A sum of squares for spinless fermions on an open ladder of three rungs

The c are fermion operators, and n = c†c. There are N particles. Enclose the lowest eigenvalue E₀ of
  H = 4n₁n₂ + 4n₁n₃ + 4n₂n₄ + 4n₃n₄ + 4n₃n₅ + 4n₄n₆ + 4n₅n₆ − (c†₁c₂ + c†₁c₃ + c†₂c₄ + c†₃c₄ + c†₃c₅ + c†₄c₆ + c†₅c₆ + h.c.); N = 2

Bounds are rounded outwards (lower ones down, upper ones up). Unless stated otherwise, percentages come from the rounded numbers as printed.

The aim is to write the energy as a constant plus squares A†A, whose means cannot be negative. H is unchanged by complex conjugation and the site permutations (1 5)(2 6) and (1 2)(3 4)(5 6). Average the ground state over the group that these generate, and write ≃ between operators that then have equal means. Then H ≃ −4c†₁c₂ − 8c†₁c₃ − 2c†₃c₄ + 8n₁n₂ + 16n₁n₃ + 4n₃n₄. Take
  A₁ = 6c₁ − 4c₂ − 5c₃ + n₃c₄ + 5n₅c₃
    A₁†A₁ = 36n₁ + 16n₂ + 25n₃ + n₃n₄ − 25n₃n₅ − (24c†₁c₂ + 30c†₁c₃ − 20c†₂c₃ − 6n₃c†₁c₄ + 4n₃c†₂c₄ − 30n₅c†₁c₃ + 20n₅c†₂c₃ + h.c.) ≃ 52n₁ + 25n₃ − 48c†₁c₂ − 60c†₁c₃ + 40c†₁c₄ − 25n₁n₃ + n₃n₄ + 60n₁c†₃c₅ − 40n₁c†₃c₆ + 12n₃c†₁c₄ − 8n₄c†₁c₃
  A₂ = 5c†₁ + 5c†₂ + 5c†₃ + 5c†₄ − 4n₅c†₃ − 4n₆c†₄
    A₂†A₂ = 100 − 25n₁ − 25n₂ − 25n₃ − 25n₄ − 24n₅ − 24n₆ + 24n₃n₅ + 24n₄n₆ − (25c†₁c₂ + 25c†₁c₃ + 25c†₁c₄ + 25c†₂c₃ + 25c†₂c₄ + 25c†₃c₄ − 20n₅c†₁c₃ − 20n₅c†₂c₃ − 20n₅c†₃c₄ − 20n₆c†₁c₄ − 20n₆c†₂c₄ − 20n₆c†₃c₄ + 16n₅n₆c†₃c₄ + h.c.) ≃ 100 − 98n₁ − 50n₃ − 50c†₁c₂ − 100c†₁c₃ − 100c†₁c₄ − 50c†₃c₄ + 48n₁n₃ + 80n₁c†₃c₄ + 80n₁c†₃c₅ + 80n₁c†₃c₆ − 32n₁n₂c†₃c₄
  A₃ = 5n₃ − 5c†₃c₁ − 2c†₃c₄ − 8n₁n₂ + 20n₃n₅
    A₃†A₃ = 25n₁ + 25n₃ + 4n₄ + 64n₁n₂ − 25n₁n₃ − 4n₃n₄ + 600n₃n₅ − 80n₁n₂n₃ − 320n₁n₂n₃n₅ − (25c†₁c₃ − 10c†₁c₄ + 10c†₃c₄ + 10n₃c†₁c₄ + 100n₅c†₁c₃ + 40n₅c†₃c₄ − 16n₁n₂c†₃c₄ + h.c.) ≃ 25n₁ + 29n₃ − 50c†₁c₃ + 20c†₁c₄ − 20c†₃c₄ + 64n₁n₂ + 575n₁n₃ − 4n₃n₄ − 80n₁c†₃c₄ − 200n₁c†₃c₅ − 20n₃c†₁c₄ − 80n₁n₂n₃ + 32n₁n₂c†₃c₄ − 320n₁n₂n₃n₅
  A₄ = 3 − 4n₃ − 3n₄ − 2c†₆c₄ (a G condition, as squares of one-body operators are called)
    A₄†A₄ = 9 − 8n₃ − 5n₄ + 24n₃n₄ − 4n₄n₆ − (6c†₄c₆ − 8n₃c†₄c₆ + h.c.) ≃ 9 − 13n₃ − 12c†₁c₃ − 4n₁n₃ + 24n₃n₄ + 16n₄c†₁c₃
  (Σn − 2) ≃ −2 + 4n₁ + 2n₃, whose mean is 0
Let W = 2A₁†A₁ + A₂†A₂ + A₃†A₃ + A₄†A₄ − 8(Σn − 2), and compare it with the energy term by term:
operator | coefficient in W | in 36H
c†₁c₂ | 2·(−48) − 50 = −146 | −144
c†₁c₃ | 2·(−60) − 100 − 50 − 12 = −282 | −288
c†₃c₄ | −50 − 20 = −70 | −72
n₁n₂ | 64 | 288
n₁n₃ | 2·(−25) + 48 + 575 − 4 = 569 | 576
n₃n₄ | 2 − 4 + 24 = 22 | 144
n₁ | 2·52 − 98 + 25 − 8·4 = −1 | 0
n₃c†₁c₄ | 2·12 − 20 = 4 | 0
n₁c†₃c₅ | 2·60 + 80 − 200 = 0 | 0
n₄c†₁c₃ | 2·(−8) + 16 = 0 | 0
c†₁c₄ | 2·40 − 100 + 20 = 0 | 0
n₁c†₃c₆ | 2·(−40) + 80 = 0 | 0
n₃ | 2·25 − 50 + 29 − 13 − 8·2 = 0 | 0
n₁c†₃c₄ | 80 − 80 = 0 | 0
n₁n₂c†₃c₄ | −32 + 32 = 0 | 0
n₁n₂n₃ | −80 | 0
n₁n₂n₃n₅ | −320 | 0
1 | 100 + 9 − 8·(−2) = 125 | 0
So 36H ≃ W − 125 + n₁ + 2c†₁c₂ − 6c†₁c₃ − 2c†₃c₄ + 224n₁n₂ + 7n₁n₃ + 122n₃n₄ − 4n₃c†₁c₄ + 80n₁n₂n₃ + 320n₁n₂n₃n₅. As ⟨W⟩ ≥ 0 and products of n's have means in [0, 1] and the other terms in [−½, ½], E₀ ≥ (−125 − 1 − 3 − 1 − 2)/36 = −11/3 ≥ −3.6667.

For an upper bound, take the state (unnormalized; a ket lists its sites' occupations, and its own creation operators stand in the order of those sites):
  2|101000⟩ + 4|100100⟩ + 6|100010⟩ + 7|100001⟩ + 4|011000⟩ + 2|010100⟩ + 7|010010⟩ + 6|010001⟩ + 2|001010⟩ + 4|001001⟩ + 4|000110⟩ + 2|000101⟩ on sites 1, 2, 3, 4, 5 and 6, with ⟨c†₁c₂⟩ = ⟨c†₅c₆⟩ = 2/5, ⟨c†₁c₃⟩ = ⟨c†₂c₄⟩ = ⟨c†₃c₅⟩ = ⟨c†₄c₆⟩ = 4/25, ⟨c†₃c₄⟩ = 16/125, ⟨n₁n₂⟩ = ⟨n₃n₄⟩ = ⟨n₅n₆⟩ = 0, ⟨n₁n₃⟩ = ⟨n₂n₄⟩ = ⟨n₃n₅⟩ = ⟨n₄n₆⟩ = 2/125
This gives −4·(2/5) − 8·(4/25) − 2·(16/125) = −392/125 from the hopping and 16·(2/125) = 32/125 from the interaction. So ⟨H⟩ = −2.88.

Hence −3.6667 ≤ E₀ ≤ −2.88, a gap of 25% of the energy that the trial state gains by hopping (3.136). Numerically (uncertified) E₀ ≈ −2.8830, so the lower bound has over 99% of the slack. Of the unrounded lower bound's slack in the ground state, in shares rounded to add up, the squares in turn hold 23%, 18%, 16%, 18%, and the leftover terms 25%.